He₄⁷⁺ as an even chain: a lower bound from the local energy, built term by term

An electron moves around these fixed nuclei, with positions (x, y, z) in bohr:
  1: charge 2 at (0, 0, −1.5)
  2: charge 2 at (0, 0, −0.5)
  3: charge 2 at (0, 0, 0.5)
  4: charge 2 at (0, 0, 1.5)
E is the ground-state energy. In atomic units, without the constant repulsion between the nuclei, H = −∇²/2 + V, where V is the sum over the nuclei of −(charge)/(distance from the nucleus). Write Δ for ∇².
A variational calculation with many Gaussians gives E ≈ −7.324 (computed). The task is to prove a lower bound without a basis set.

Terms that are alike share a coefficient, and are written as sums:
  Σ is over all the nuclei
  Σ_A is over nuclei 1 and 4
  Σ_B is over nuclei 2 and 3
  Σ_K is over the pairs (1, 2) and (4, 3), 1.0 apart
  Σ_L is over the pair (2, 3), 1.0 apart
Inside a sum, a is the electron's distance from the first nucleus and b from the second. So |∇a| = 1 and Δa = 2/a, and c = ∇a·∇b is the cosine of the angle between the directions to the two nuclei. Also r² = x² + y² + z².

The local energy of φ = exp(−S) is
  W = Hφ/φ = V + ΔS/2 − |∇S|²/2.
For any state ψ, integration by parts gives ⟨ψ|H − W|ψ⟩ = ∫|∇ψ − ψ∇φ/φ|²/2 ≥ 0, so E ≥ inf W (Barta's inequality). Here S must be finite inside the region. It may have cusps, but no kink across a surface, which would add a delta function to W. W is concave in the coefficients of S, so optimizing them is a convex problem with one constraint for each configuration, and only a few constraints are active. Adding a multiple of f to S changes W at the rate Δf/2 − ∇S·∇f. It can raise the best bound by at most its coefficient times the sum of these rates, weighted by the active constraints' Lagrange multipliers. Limits are for ε → 0⁺. Where W diverges, the constraint is that its leading coefficient is not negative, and the rates are those of that coefficient. The rates use the printed coefficients. Multipliers and optimized values are only computed. The multipliers add up to 1, apart from those where W diverges, and negligible ones are left out. “Proved” means that W ≥ the bound was verified for all configurations by interval arithmetic on boxes, with 1/r as a coordinate far away, and with each pole bounded through its coefficient. Proved bounds are rounded down, and the gaps and their percentages come from the bounds and E as printed.

Start with S = α Σ_A(a) + β Σ_B(a), a product of orbitals on all the nuclei. W's poles at the nuclei must not be negative, so α ≥ 2 and β ≥ 2. But far away all the ∇a are parallel, so |∇S|² tends to at least 64, and the best bound is only −32. S needs each cusp only near its own nucleus.

Each new term comes from a scan of simple ones, with additive constants sized from the variational calculation. Every candidate in turn is added, with all the coefficients roughly optimized, and one is picked by how close its bound comes to the computed E, with a penalty for a long formula. The other candidates shown are sampled afterwards, favouring those that gain, but leaving out any that beat it or nearly tie. Pairs of the candidates shown are tried too, though some may be skipped. A pair is kept only if it looks clearly better than those tried that include the term picked and have no tiny coefficient. The search also tries dropping a term that it added earlier, or changing any additive constant in it. These tries are reported only when they are adopted.

Round 1. About 110 candidates are tried for a term γf, including these:
  f = Σ_K(ln(a² + b²)), Δf = Σ_K(12/(a² + b²) − 4a²/(a² + b²)² − 4b²/(a² + b²)² − 8abc/(a² + b²)²).
  f = ln(0.7 Σ_A(exp(−4a)) + Σ_B(exp(−4a))).
  f = Σ_A(ln(1 + a²)), Δf = Σ_A(6/(1 + a²) − 4a²/(1 + a²)²).
  f = ln(Σ(1/(3 + a)⁴)), for which, with m for the sum, ∇m = Σ((−4/(3 + a)⁵)∇a), Δm = Σ(20/(3 + a)⁶ − 8/(a(3 + a)⁵)) and Δf = Δm/m − |∇m|²/m².
  f = Σ_K(ln(1 + (a − b)²)), Δf = Σ_K(4(a − b)/(a(1 + (a − b)²)) − 4(a − b)/(b(1 + (a − b)²)) + 4(1 − c)/(1 + (a − b)²) + 8(a − b)²(c − 1)/(1 + (a − b)²)²).
  f = ln(0.5 Σ_A(exp(−2a)) + Σ_B(exp(−2a))).
With all the coefficients optimized again:
  f | best γ | bound
  Σ_K(ln(a² + b²)) | no gain (meaning under about 1% of what is left to gain)
  ln(0.7 Σ_A(exp(−4a)) + Σ_B(exp(−4a))) | −0.41 | −8.27
  Σ_A(ln(1 + a²)) | no gain
  ln(Σ(1/(3 + a)⁴)) | −2.8 | −7.96
  Σ_K(ln(1 + (a − b)²)) | −0.94 | −11.93
  ln(0.5 Σ_A(exp(−2a)) + Σ_B(exp(−2a))) | −1.2 | −7.46
Keep ln(0.5 Σ_A(exp(−2a)) + Σ_B(exp(−2a))), so that S = α Σ_A(a) + β Σ_B(a) + γ ln(0.5 Σ_A(exp(−2a)) + Σ_B(exp(−2a))).
With γ = −1.16, β = 0.18 and α = 0.29, E ≥ −7.469 is proved, which leaves a gap of 0.15 to the computed E.
At the optimum, the active constraints are:
  (1) (0.35, 0, 0), 0.61 from nuclei 2 and 3: multiplier 0.79
  (2) (0, 0, 1.74), 0.24 from nucleus 4: multiplier 0.21

Round 2. About 110 candidates are tried for a term δf, including these:
  f = Σ_K(ab/(a + b)), Δf = Σ_K(2a/(b(a + b)) + 2b/(a(a + b)) + 2c/(a + b) − 2a(2 + c)/(a + b)² − 2b(2 + c)/(a + b)² + 4ab(1 + c)/(a + b)³).
  f = ln(Σ(exp(−1.5a))), for which, with m for the sum, ∇m = Σ((−1.5 exp(−1.5a))∇a), Δm = Σ((2.25 − 3/a) exp(−1.5a)) and Δf = Δm/m − |∇m|²/m².
  f = Σ_B(ln(1 + a²)), Δf = Σ_B(6/(1 + a²) − 4a²/(1 + a²)²).
  f = Σ_K(1/(a² + b²)), Δf = Σ_K(−12/(a² + b²)² + 8a²/(a² + b²)³ + 8b²/(a² + b²)³ + 16abc/(a² + b²)³).
  f = Σ_B(ln(0.1 + a²)), Δf = Σ_B(6/(0.1 + a²) − 4a²/(0.1 + a²)²).
With all the coefficients optimized again:
  f | rates at (1), (2) | weighted sum | best δ | bound
  Σ_K(ab/(a + b)) | 0.58, −1.2 | 0.21 | 0.076 | −7.455
  ln(Σ(exp(−1.5a))) | −0.11, −0.22 | −0.13 | −0.24 | −7.440
  Σ_B(ln(1 + a²)) | 1.9, −4.7 | 0.51 | 0.10 | −7.412
  Σ_K(1/(a² + b²)) | 0.74, 3.7 | 1.4 | 0.0051 | −7.458
  Σ_B(ln(0.1 + a²)) | 1.3, −6.9 | −0.42 | −0.019 | −7.458
Keep Σ_B(ln(1 + a²)), so that S = α Σ_A(a) + β Σ_B(a) + γ ln(0.5 Σ_A(exp(−2a)) + Σ_B(exp(−2a))) + δ Σ_B(ln(1 + a²)).
With δ = 0.1, γ = −1.167, β = 0.076 and α = 0.31, E ≥ −7.414 is proved, which leaves a gap of 0.090.
At the optimum, the active constraints are:
  (1) (0.42, 0, 0), 0.65 from nuclei 2 and 3: multiplier 0.55
  (2) (0.46, 0, 0.79), 0.54 from nucleus 3: multiplier 0.38
  (3) (0, 0, 1.75), 0.25 from nucleus 4: multiplier 0.07
  (4) (ε, 0, 0.5), on nucleus 3: εW → β − 1.65γ − 2 (to three digits), multiplier 0.49

Round 3. About 100 candidates are tried for a term ηf, including these:
  f = ln(Σ(1/(0.2 + a²))), for which, with m for the sum, ∇m = Σ((−2a/(0.2 + a²)²)∇a), Δm = Σ(8a²/(0.2 + a²)³ − 6/(0.2 + a²)²) and Δf = Δm/m − |∇m|²/m².
  f = ln(Σ(1/(3 + a)⁴)).
  f = ln(Σ(1/(0.3 + a)⁴)), for which, with m for the sum, ∇m = Σ((−4/(0.3 + a)⁵)∇a), Δm = Σ(20/(0.3 + a)⁶ − 8/(a(0.3 + a)⁵)) and Δf = Δm/m − |∇m|²/m².
  f = ln(Σ(exp(−4a))), for which, with m for the sum, ∇m = Σ((−4 exp(−4a))∇a), Δm = Σ((16 − 8/a) exp(−4a)) and Δf = Δm/m − |∇m|²/m².
With all the coefficients optimized again:
  f | rates at (1), (2), (3), (4) | weighted sum | best η | bound
  ln(Σ(1/(0.2 + a²))) | 1.1, 1.7, −2.1, 0 | 1.1 | 0.037 | −7.385
  ln(Σ(1/(3 + a)⁴)) | 0.190, 0.615, 0.407, −0.757 | −0.0042 | no gain
  ln(Σ(1/(0.3 + a)⁴)) | 5.76, 6.66, 1.67, −13.3 | −0.70 | −0.0027 | −7.411
  ln(Σ(exp(−4a))) | 3.4, 3.7, −2.7, −3.9 | 1.2 | 0.023 | −7.395
Keep ln(Σ(1/(0.2 + a²))), so that S = α Σ_A(a) + β Σ_B(a) + γ ln(0.5 Σ_A(exp(−2a)) + Σ_B(exp(−2a))) + δ Σ_B(ln(1 + a²)) + η ln(Σ(1/(0.2 + a²))).
With η = 0.04, δ = 0.17, γ = −1.225, β = 0 and α = 0.29, E ≥ −7.387 is proved, which leaves a gap of 0.063.
At the optimum, the active constraints are:
  (1) (0.66, 0, 0), 0.83 from nuclei 2 and 3: multiplier 0.47
  (2) (0, 0, 0), 0.50 from nuclei 2 and 3: multiplier 0.21
  (3) (0.08, 0, 0.65), 0.17 from nucleus 3: multiplier 0.13
  (4) (0.5, 0, 0.8), 0.58 from nucleus 3: multiplier 0.12
  (5) (0, 0, 1.73), 0.23 from nucleus 4: multiplier 0.07

Round 4. About 100 candidates are tried for a term ζf, including these:
  f = Σ_A(ln(0.1 + a²)), Δf = Σ_A(6/(0.1 + a²) − 4a²/(0.1 + a²)²).
  f = ln(Σ(exp(−2.5a))), for which, with m for the sum, ∇m = Σ((−2.5 exp(−2.5a))∇a), Δm = Σ((6.25 − 5/a) exp(−2.5a)) and Δf = Δm/m − |∇m|²/m².
  f = ln(2 Σ_A(exp(−4a)) + Σ_B(exp(−4a))).
  f = Σ_A(ln(0.3 + a²)), Δf = Σ_A(6/(0.3 + a²) − 4a²/(0.3 + a²)²).
With all the coefficients optimized again:
  f | rates at (1), (2), (3), (4), (5) | weighted sum | best ζ | bound
  Σ_A(ln(0.1 + a²)) | −1.4, 0.92, 3.7, −0.40, 3.4 | 0.21 | 0.012 | −7.384
  ln(Σ(exp(−2.5a))) | 2.87, −1.62, −6.71, 2.07, −2.00 | 0.24 | 0.11 | −7.373
  ln(2 Σ_A(exp(−4a)) + Σ_B(exp(−4a))) | 5.7, 0.19, −11, 4.1, −4.2 | 1.5 | 0.021 | −7.365
  Σ_A(ln(0.3 + a²)) | −1.24, 0.969, 3.08, −0.153, 1.55 | 0.11 | 0.013 | −7.384
Keep ln(2 Σ_A(exp(−4a)) + Σ_B(exp(−4a))), so that S = α Σ_A(a) + β Σ_B(a) + γ ln(0.5 Σ_A(exp(−2a)) + Σ_B(exp(−2a))) + δ Σ_B(ln(1 + a²)) + η ln(Σ(1/(0.2 + a²))) + ζ ln(2 Σ_A(exp(−4a)) + Σ_B(exp(−4a))).
With ζ = 0.02, η = 0.03, δ = 0.15, γ = −1.264, β = 0 and α = 0.303, E ≥ −7.367 is proved, which leaves a gap of 0.043.
At the optimum, the active constraints are:
  (1) (0.56, 0, 0.28), 0.60 from nucleus 3: multiplier 0.46
  (2) (0.19, 0, 0.53), 0.19 from nucleus 3: multiplier 0.25
  (3) (0.51, 0, 0.97), 0.69 from nucleus 3: multiplier 0.25
  (4) (0, 0, 0.1), 0.40 from nucleus 3: multiplier 0.03
  (5) (0, 0, 1.74), 0.24 from nucleus 4: multiplier 0.01

Round 5. About 90 candidates are tried for a term κf, including these:
  f = Σ_K((a − b)³), Δf = Σ_K(−6a²/b + 30a + 6b²/a − 30b − 12ac + 12bc).
  f = Σ_L(ab/(2 + a + b)), Δf = Σ_L(2a/(b(2 + a + b)) + 2b/(a(2 + a + b)) + 2c/(2 + a + b) − 2a(2 + c)/(2 + a + b)² − 2b(2 + c)/(2 + a + b)² + 4ab(1 + c)/(2 + a + b)³).
  f = Σ_A(ln(0.2 + a)), Δf = Σ_A(2/(a(0.2 + a)) − 1/(0.2 + a)²).
  f = Σ_K(1/(0.3 + ab)), Δf = Σ_K(−2a/(b(0.3 + ab)²) − 2b/(a(0.3 + ab)²) − 2c/(0.3 + ab)² + 2a²/(0.3 + ab)³ + 2b²/(0.3 + ab)³ + 4abc/(0.3 + ab)³).
  f = Σ_L(ln(0.1 + ab)), Δf = Σ_L(2a/(b(0.1 + ab)) + 2b/(a(0.1 + ab)) + 2c/(0.1 + ab) − a²/(0.1 + ab)² − b²/(0.1 + ab)² − 2abc/(0.1 + ab)²).
With all the coefficients optimized again:
  f | rates at (1), (2), (3), (4), (5) | weighted sum | best κ | bound
  Σ_K((a − b)³) | 2.3, 0.34, 0.22, −8.5, 9.7 | 1.0 | no gain
  Σ_L(ab/(2 + a + b)) | −0.19, 0.88, −0.33, 0.25, −1.1 | 0.047 | no gain
  Σ_A(ln(0.2 + a)) | −0.53, 0.43, −0.24, 0.41, −1.4 | −0.20 | −0.039 | −7.359
  Σ_K(1/(0.3 + ab)) | 3.2, −4.3, 2.5, −1.1, 6.3 | 1.1 | 0.0082 | −7.362
  Σ_L(ln(0.1 + ab)) | −2.3, 4.6, −2.7, 3.0, −3.5 | −0.53 | −0.0019 | −7.364
Keep Σ_A(ln(0.2 + a)), so that S = α Σ_A(a) + β Σ_B(a) + γ ln(0.5 Σ_A(exp(−2a)) + Σ_B(exp(−2a))) + δ Σ_B(ln(1 + a²)) + η ln(Σ(1/(0.2 + a²))) + ζ ln(2 Σ_A(exp(−4a)) + Σ_B(exp(−4a))) + κ Σ_A(ln(0.2 + a)).
With κ = −0.04, ζ = 0.023, η = 0.03, δ = 0.14, γ = −1.273, β = −0.002 and α = 0.35, E ≥ −7.36 is proved, which leaves a gap of 0.036.
At the optimum, the active constraints are:
  (1) (0.6, 0, 0.4), 0.61 from nucleus 3: multiplier 0.47
  (2) (0.19, 0, 0.54), 0.19 from nucleus 3: multiplier 0.21
  (3) (0.5, 0, 1), 0.71 from nuclei 3 and 4: multiplier 0.19
  (4) (0, 0, 0.15), 0.35 from nucleus 3: multiplier 0.11
  (5) (0, 0, 1.7), 0.20 from nucleus 4: multiplier 0.02
  (6) (ε, 0, 1.5), on nucleus 4: εW → α − 1.53γ − 3.96ζ + 5κ − 2 (to three digits), multiplier 0.038

Round 6. About 80 candidates are tried for a term νf, including these:
  f = Σ_L(ln(a + b)), Δf = Σ_L(2/(a(a + b)) + 2/(b(a + b)) − 2(1 + c)/(a + b)²).
  f = Σ_L(ln(0.1 + ab)).
  f = Σ_K(b/(0.2 + a)), Δf = Σ_K(2/(b(0.2 + a)) − 2b/(a(0.2 + a)²) − 2c/(0.2 + a)² + 2b/(0.2 + a)³).
  f = Σ_K(b/(2 + a)), Δf = Σ_K(2/(b(2 + a)) − 2b/(a(2 + a)²) − 2c/(2 + a)² + 2b/(2 + a)³).
  f = ln(Σ(1/(1 + a)⁴)), for which, with m for the sum, ∇m = Σ((−4/(1 + a)⁵)∇a), Δm = Σ(20/(1 + a)⁶ − 8/(a(1 + a)⁵)) and Δf = Δm/m − |∇m|²/m².
  f = Σ_K((a − b)²), Δf = Σ_K(12 − 4a/b − 4b/a − 4c).
With all the coefficients optimized again:
  f | rates at (1), (2), (3), (4), (5), (6) | weighted sum | best ν | bound
  Σ_L(ln(a + b)) | −1.28, 1.38, −1.19, 4.40, −1.70, 0 | −0.088 | no gain
  Σ_L(ln(0.1 + ab)) | −2.8, 4.4, −2.6, 3.3, −3.5, 0 | −0.59 | −0.0030 | −7.358
  Σ_K(b/(0.2 + a)) | −0.81, 2.4, −0.85, 1.8, −7.0, −25 | −0.93 | −0.016 | −7.348
  Σ_K(b/(2 + a)) | −0.415, 0.925, −0.523, 1.05, −1.94, −0.250 | −0.033 | −0.31 | −7.357
  ln(Σ(1/(1 + a)⁴)) | 2.8, −5.7, 2.2, −1.8, −3.4, −3.7 | 0.13 | 0.021 | −7.357
  Σ_K((a − b)²) | 1.86, −1.11, 1.94, −6.10, −8.62, −2.00 | 0.090 | no gain
Keep Σ_K(b/(0.2 + a)), so that S = α Σ_A(a) + β Σ_B(a) + γ ln(0.5 Σ_A(exp(−2a)) + Σ_B(exp(−2a))) + δ Σ_B(ln(1 + a²)) + η ln(Σ(1/(0.2 + a²))) + ζ ln(2 Σ_A(exp(−4a)) + Σ_B(exp(−4a))) + κ Σ_A(ln(0.2 + a)) + ν Σ_K(b/(0.2 + a)).
With ν = −0.016, κ = −0.136, ζ = 0.03, η = 0.016, δ = 0.075, γ = −1.2684, β = 0.038 and α = 0.483, E ≥ −7.349 is proved, which leaves a gap of 0.025.

In all, S = 0.483 Σ_A(a) + 0.038 Σ_B(a) − 1.2684 ln(0.5 Σ_A(exp(−2a)) + Σ_B(exp(−2a))) + 0.075 Σ_B(ln(1 + a²)) + 0.016 ln(Σ(1/(0.2 + a²))) + 0.03 ln(2 Σ_A(exp(−4a)) + Σ_B(exp(−4a))) − 0.136 Σ_A(ln(0.2 + a)) − 0.016 Σ_K(b/(0.2 + a))
gives E ≥ −7.349. The gap is 0.34% of the binding energy, −E.